The saturation field of the spin-(5/2, 1) Heisenberg asymmetric sawtooth chain

Each cell n ∈ ℤ has spins aₙ and bₙ of lengths 5/2 and 1 (ħ = 1), and

H = H₀ − h Sᶻ_total, with H₀ = Σₙ [aₙ·bₙ + 0.5 bₙ·aₙ₊₁ + 0.25 aₙ·aₙ₊₁].

Bracket h_sat, the least h at which the polarized state is a ground state.

Upper bounds are rounded up, after adding a tiny safety margin.

The polarized state has ⟨H₀⟩ = 5/2 + 0.5 × 5/2 + 0.25 × 25/4 = 5.3125 per cell. A magnon (one spin lowered by a step) of momentum k costs an eigenvalue of h + T, where the Hermitian matrix T has

T_aa = −2.75 + 1.25 cos k, T_bb = −3.75, T_ab = √10 (0.5 + 0.25 e^(−ik)).

With u = cos k, det(h + T) = h² + 1.25uh − 6.5h − 7.1875u + 7.1875. This is h(h − 5.25) at k = 0 and h² − 7.75h + 14.375 at k = π. Over all k, the largest root in h occurs at k = 0. Below it a magnon lowers the energy, so h_sat ≥ h₁ = 5.25, where det(h + T) = −0.625(u − 1).

For each spin let ν = s − Sᶻ and β = S⁺/√(2s). Then, summing the quadratic form over sites, H = const + β†(h + T)β + V, with

V = Σₙ [ν(aₙ)ν(bₙ) + 0.5 ν(bₙ)ν(aₙ₊₁) + 0.25 ν(aₙ)ν(aₙ₊₁) + (h − 2.75) ν(aₙ)(ν(aₙ) − 1)/5 + (h − 3.75) ν(bₙ)(ν(bₙ) − 1)/2].

At h = 5.25, with |A|² = A†A, β†(h + T)β = Σₙ [(1/12) |2a⁺ₙ + 3b⁺ₙ + a⁺ₙ₊₁|² + (1/24) |a⁺ₙ − a⁺ₙ₊₁|²]. Every part is nonnegative at h₁, so h_sat = h₁ exactly.

For comparison, H is the sum of the translates of

K = a₁·b₁ + (1/2) b₁·a₂ + (1/4) a₁·a₂ − h[(1/2) (aᶻ₁ + aᶻ₂) + bᶻ₁],

whose polarized state lies below all its states with 1, 2, 3 and 4 magnons beyond h ≈ 5.75000, 5.053, 4.438 and 3.965 respectively (no larger number needs more than the highest of these), so h_sat ≤ 5.75001. Adding to K the best terms that cancel between translates gives 5.25001.

With coupling g on aₙ·aₙ₊₁, the cluster a₁…a₃ confirms each h₁ as h_sat to 0.00001:

g | h₁ | reached at
−0.25 | 5.25 | k = 0
0.125 | 5.25 | k = 0
0.375 | (18 + √19)/4 ≈ 5.5897 | k = π
0.5 | (41 + √161)/8 ≈ 6.7111 | k = π
0.75 | (51 + √481)/8 ≈ 9.1165 | k = π
1 | (61 + √1001)/8 ≈ 11.5798 | k = π